Bosons in a Landau level at ν = 100 with V₀ and V₄ repulsion: bounds in the thermodynamic limit

Bosons are restricted to a Landau level of the infinite plane, at filling ν = 100. Pairs of relative angular momentum m have the energies V₀ = 1, V₂ = 0 and V₄ = 0.5, and the others none. The magnetic length is 1. Bound e, the least energy per particle of a translation-invariant state.

Bounds are rounded outwards (lower ones down, upper ones up). Gaps come from the printed numbers.

Uncorrelated bosons have e₀ = 2ν Σ V_m = 300. A condensate with one vortex per cell has e = ν Σ_G u(G) over the reciprocal lattice, with u = Σ V_m L_m(G²) exp(−G²/2) = (3/2 − 2 G² + (3/2) G⁴ − (1/3) G⁶ + (1/48) G⁸) exp(−G²/2). Averaged over translations, these bound e from above. Each u is taken at the unrounded G, and r collects the further shells and the rounding.
Triangular, G ≈ 0, 2.69, 4.67, 5.39: 100·[1.5 + 6·(−0.0965) + 6·0.0358 + 6·0.00391 + r] ≤ 115.96, with r ≈ 0.0003.
Square, G ≈ 0, 2.51, 3.54, 5.01: 100·[1.5 + 4·(−0.0891) + 4·0.133 + 4·0.0137 + r] ≤ 174.44, with r ≈ 0.014.

The pair projector on m has the Fourier transform 4π L_m(q²) exp(−q²/2), with Laguerre's L_m. A positive-definite interaction costs at least its Hartree energy less its self-energy, which for that projector is ν − (−1)^m per particle. Pairs with odd m don't occur, so their energies can be changed freely, and the others can be lowered. So use any pair energies w_m with w_m ≤ V_m for even m and P(x) = Σ w_m L_m(x) ≥ 0 for x = q² ≥ 0. Then e ≥ 99 Σ_even w_m + 101 Σ_odd w_m.
With w₀, …, w₃ = 1, 0.17, 0, −0.02, Σ w_m L_m(x) = 1.15 − 0.11 x − 0.06 x²/2! + 0.02 x³/3!. An exact root count shows P ≥ 0, with a local minimum of 0.044 at q ≈ 2.73. So e ≥ 99·1 + 101·0.15 ≥ 114.15.

The table gives the best such bound, with w_m to six places, as more m are used, so its rows are separate certificates that can beat the more coarsely rounded working above. It also describes the dual optimum (uncertified): the rings where P = 0, which carry all its structure factor, and its pairs per particle in each channel, which would be 200 without correlations.
m ≤ | e ≥ | gap | first rings, q | pairs, m = 0, 2, … | time
1 | 99.00 | 9.2% | – | 99.0 | 80 ms
3 | 114.84 | 0.61% | 2.71 | 115, 312 | 0.1 s
5 | 115.13 | 0.45% | 2.69, 4.68 | 115, 307, 0 | 0.2 s
7 | 115.13 | 0.45% | 2.69, 4.68 | 115, 307, 0, 409 | 0.2 s
9 | 115.14 | 0.45% | 2.69, 4.49 | 115, 307, 0, 423 | 0.3 s
13 | 115.14 | 0.45% | 2.69, 4.04, 4.78 | 115, 307, 0, 425 | 0.4 s
21 | 115.15 | 0.44% | 2.69, 3.39, 4.66 | 115, 307, 0, 426 | 0.4 s
33 | 115.15 | 0.44% | 2.69, 3.36, 4.66 | 115, 307, 0, 426 | 0.6 s
So 115.15 ≤ e ≤ 115.96, with the lower bound from the row m ≤ 21, whose own certificate isn't printed. Gaps are shares of e₀ − 115.96 = 184.04, and include the trial state's error.

Other fillings, with m ≤ 21:
ν | e ≥ | e ≤ | best state tried
2/3 | 0.00 | 0.78 | triangular
3/2 | 0.93 | 1.74 | triangular
3 | 2.67 | 3.48 | triangular
6 | 6.15 | 6.96 | triangular
20 | 22.38 | 23.20 | triangular